Casimir bounds for Fe₁₁ as an 11-site fragment of the kagome lattice

All 11 sites are Fe³⁺ (s = 5/2). H = Σ J Sᵢ·Sⱼ over 14 bonds (model values, cm⁻¹):
J = 20 on 2–3, 7–8, 7–10, 8–9, 8–10
J = 10 on 1–3, 1–4, 2–6, 3–4, 3–6, 5–7, 6–8, 6–9, 10–11
Bound E₀, the lowest of its 3.6×10⁸ energies, by splitting H into solvable pieces.

Bounds are rounded outwards (lower ones down, upper ones up). Gaps, the slack and its shares come from the printed numbers.

If H is a sum of pieces, E₀ is at least the sum of their lowest eigenvalues. S(A) sums the spins on the sites A, so S(A)² = Σ s(s+1) + 2Σ Sᵢ·Sⱼ. Two such spins of sizes a and b, coupled to c (written a ⊗ b → c), have S(A)·S(B) = [c(c+1) − a(a+1) − b(b+1)]/2. Images are under the 4 symmetries generated by (1 4) and (5 11)(7 10).

Minimizing each bond, E₀ ≥ −9×10×(5/2)×(5/2 + 1) − 5×20×(5/2)×(5/2 + 1) = −1662.5. That would need S₃·S(1,2,4,6) = −4×8.75 = −35, below its minimum −27.5.

A star is a site with some of its neighbours. A linear program shares the couplings among stars:
  10 S₃·S(1,2,4,6) ≥ −10×(5/2)×(10 + 1) = −275
  10 S₈·S(6,7,9,10) ≥ −10×(5/2)×(10 + 1) = −275
  10 S₇·S(5,8,10) ≥ −10×(5/2)×(15/2 + 1) = −212.5; likewise S₁₀·S(7,8,11)
  10 S₂·S(3,6) ≥ −10×(5/2)×(5 + 1) = −150
  10 S₉·S(6,8) ≥ −10×(5/2)×(5 + 1) = −150
  10 S₁·S₄ ≥ −10×(5/2)×(5/2 + 1) = −87.5
Pairs in several pieces get their full J: 2×10 = 20 on 2–3, 7–8, 7–10, 8–9 (and pairs equivalent by symmetry). So E₀ ≥ −275 − 275 − 2×212.5 − 150 − 150 − 87.5 = −1362.5. No weights do better: ⟨Sᵢ·Sⱼ⟩ = −6.25 on 1–3, 3–4, 6–8, 6–9, 7–8, 7–10, 8–10; −8.75 on 1–4, 5–7, 8–9, 10–11; −7.5 on 2–3, 2–6, 3–6 obeys all such inequalities at this energy. But it makes S(2,3,6)² = 26.25 + 2×(−3×7.5) = −18.75, below its minimum 0.75.

Adding triangles:
  5 S(1,3,4)² ≥ 5×(1/2)×(3/2) = 3.75
  5 S(2,3,6)² ≥ 5×(1/2)×(3/2) = 3.75
  5 S(6,8,9)² ≥ 5×(1/2)×(3/2) = 3.75
  10 S(7,8,10)² ≥ 10×(1/2)×(3/2) = 7.5
  10 S₂·S₃ ≥ −10×(5/2)×(5/2 + 1) = −87.5
  10 S₅·S₇ ≥ −10×(5/2)×(5/2 + 1) = −87.5; likewise S₁₀·S₁₁
  10 S₈·S₉ ≥ −10×(5/2)×(5/2 + 1) = −87.5
Pairs in several pieces get their full J: 2×10 = 20 on 2–3, 8–9 (and pairs equivalent by symmetry). Subtract the squares' s(s+1) terms, 75×8.75 = 656.25. So E₀ ≥ 3.75 + 3.75 + 3.75 + 7.5 − 87.5 − 2×87.5 − 87.5 − 656.25 = −987.5.

S(A)², S(B)² and S(A)·S(B) commute, so mixed pieces are solvable too, bonded or not:
  −2.2 S(5,9,11)·S(7,8,10) + 0.4 S(5,9,11)² + 2.3 S(7,8,10)² is least at 1/2 ⊗ 1/2 → 1: −2.2×0.25 + 0.4×0.75 + 2.3×0.75 = 1.475
  −0.8 S(5,7)·S(8,9) + 2.4 S(5,7)² is least at 0 ⊗ 5 → 5: −0.8×0 + 2.4×0 = 0 [2 images]
  −0.8 S(5,7)·S(10,11) + 0.4 S(5,7)² + 0.4 S(10,11)² is least at 0 ⊗ 0 → 0: −0.8×0 + 0.4×0 + 0.4×0 = 0
  6.6 S₇·S(5,8,10) + 1.5 S(5,8,10)² is least at 5/2 ⊗ 11/2 → 3: 6.6×(−16.25) + 1.5×35.75 = −53.625 [2 images]
  6.6 S₈·S(7,9,10) + 1.5 S(7,9,10)² is least at 5/2 ⊗ 11/2 → 3: 6.6×(−16.25) + 1.5×35.75 = −53.625
  5 S(1,3,4)² ≥ 5×(1/2)×(3/2) = 3.75
  10 S₆·S(2,3) + 10 S(2,3)² is least at 5/2 ⊗ 1 → 3/2: 10×(−3.5) + 10×2 = −15
  7.6 S₆·S(8,9) + 6.6 S(8,9)² is least at 5/2 ⊗ 2 → 1/2: 7.6×(−7) + 6.6×6 = −13.6
  1.2 S(6,8,9)² ≥ 1.2×(1/2)×(3/2) = 0.9
Pairs in several pieces get their full J: 6.6 + 4.8 + 0.8 − 2.2 = 10 on 5–7; 3 − 0.8 − 2.2 = 0 on 5–8, 5–10, 7–9; 0.8 − 0.8 = 0 on 5–9, 5–11; 7.6 + 2.4 = 10 on 6–8, 6–9; 2×6.6 + 4.6 + 3 − 0.8 = 20 on 7–8, 7–10; 13.2 + 6.6 + 2.4 − 2.2 = 20 on 8–9 (and pairs equivalent by symmetry). Subtract the squares' s(s+1) terms, 84.6×8.75 = 740.25. So E₀ ≥ 1.475 − 2×53.625 − 53.625 + 3.75 − 15 − 13.6 + 0.9 − 740.25 = −923.6.

Any state's mean energy bounds E₀ from above. A collinear state with 3, 5, 8, 10 down frustrates 1–4, 2–6, 6–9, 8–10 and gives −4×125 − 6×62.5 + 3×62.5 + 125 = −562.5. In a coupled state Sᵢ acts as gᵢS(A) (projection theorem), with g = 1 at first. Joining A to B adds the energy K times the product S(A)·S(B), where K = Σ J gᵢgⱼ over the bonds between them:
  Align S(5,10) to 5: g = 1/2.
  S₁ with S₄, 5/2 ⊗ 5/2 → 1: product (2 − 8.75 − 8.75)/2 = −7.75, K = 10, energy −77.5; g scales by 1/2 and 1/2.
  S(5,10) with S₁₁, 5 ⊗ 5/2 → 5/2: product (8.75 − 30 − 8.75)/2 = −15, K = 10×(1/2) = 5, energy −75; g scales by (30 − 15)/8.75 = 12/7 and −5/7.
  S(5,10,11) with S₇, 5/2 ⊗ 5/2 → 1: product (2 − 8.75 − 8.75)/2 = −7.75, K = 10×(6/7) + 20×(6/7) = 180/7, energy −1395/7; g scales by 1/2 and 1/2.
  S(1,4) with S₂, 1 ⊗ 5/2 → 7/2: product (15.75 − 2 − 8.75)/2 = 2.5, K = 0, energy 0; g scales by (2 + 2.5)/15.75 = 2/7 and 5/7.
  S(5,7,10,11) with S₈, 1 ⊗ 5/2 → 3/2: product (3.75 − 2 − 8.75)/2 = −3.5, K = 20×(1/2) + 20×(3/7) = 130/7, energy −65; g scales by (2 − 3.5)/3.75 = −2/5 and 7/5.
  S(5,7,8,10,11) with S₉, 3/2 ⊗ 5/2 → 1: product (2 − 3.75 − 8.75)/2 = −5.25, K = 20×(7/5) = 28, energy −147; g scales by (3.75 − 5.25)/2 = −3/4 and 7/4.
  S(5,7…11) with S₆, 1 ⊗ 5/2 → 3/2: product (3.75 − 2 − 8.75)/2 = −3.5, K = 10×(−21/20) + 10×(7/4) = 7, energy −24.5; g scales by (2 − 3.5)/3.75 = −2/5 and 7/5.
  S(1,2,4) with S(5…11), 7/2 ⊗ 3/2 → 3: product (12 − 15.75 − 3.75)/2 = −3.75, K = 10×(5/7)×(7/5) = 10, energy −37.5; g scales by (15.75 − 3.75)/12 = 1 and 0.
  S(1,2,4…11) with S₃, 3 ⊗ 5/2 → 1/2: product (0.75 − 12 − 8.75)/2 = −10, K = 2×10×(1/7) + 20×(5/7) + 10×0 = 120/7, energy −1200/7.
So E₀ ≤ −77.5 − 75 − 1395/7 − 65 − 147 − 24.5 − 37.5 − 1200/7 = −11161/14, with S = 1/2.

method | certified E₀ | relative gap to −839.75
14 bonds | ≥ −1662.50 | 98.0%
+ 45 stars | ≥ −1362.50 | 62%
+ 4 triangles | ≥ −987.50 | 18%
11 pieces as above | ≥ −923.60 | 10%
best mixed pieces found on pairs, ≤ 6 connected sites, stars or bicliques (0.7 s) | ≥ −920.27 | 9.6%
SDP, ⟨O†O⟩ ≥ 0 for O linear in the spins (32 moments, <0.1 s) | ≥ −962.51 | 15%
SDP, O quadratic (696 moments, 0.7 s) | ≥ −857.22 | 2.1%
collinear | ≤ −562.50 | 33%
coupled | ≤ −797.21 | 5.1%
matrix-product state (80 multiplets kept, S = 3/2, 5 s) | ≤ −839.75 | 0

Uncertified ⟨Sᵢ·Sⱼ⟩, averaged over images, in the matrix-product state (coupled state in brackets): −2.91 (−1.43) on 1–3, −5.75 (−7.75) on 1–4, −6.93 (−7.14) on 2–3, −3.95 (−3.75) on 2–6, 0.02 (0.00) on 3–6, −7.66 (−7.07) on 5–7, −0.79 (3.68) on 6–8, −2.74 (−6.13) on 6–9, −3.40 (−1.63) on 7–8, −4.10 (−6.64) on 7–10, −6.99 (−7.35) on 8–9. The last split's slack, −839.75 + 923.6 = 83.85, divides among its pieces by how far their means in that state (from unrounded correlations) exceed their minima:
piece | mean | minimum | share with images
−2.2 S(5,9,11)·S(7,8,10) + 0.4 S(5,9,11)² + 2.3 S(7,8,10)² | 22.3 | 1.475 | 25%
10 S₆·S(2,3) + 10 S(2,3)² | −2.8 | −15 | 15%
5 S(1,3,4)² | 15.6 | 3.75 | 14%
−0.8 S(5,7)·S(8,9) + 2.4 S(5,7)² | 5.9 | 0 | 14%
7.6 S₆·S(8,9) + 6.6 S(8,9)² | −3.6 | −13.6 | 12%
1.2 S(6,8,9)² | 6.3 | 0.9 | 6%
6.6 S₈·S(7,9,10) + 1.5 S(7,9,10)² | −48.4 | −53.625 | 6%
6.6 S₇·S(5,8,10) + 1.5 S(5,8,10)² | −51.7 | −53.625 | 5%
−0.8 S(5,7)·S(10,11) + 0.4 S(5,7)² + 0.4 S(10,11)² | 2.7 | 0 | 3%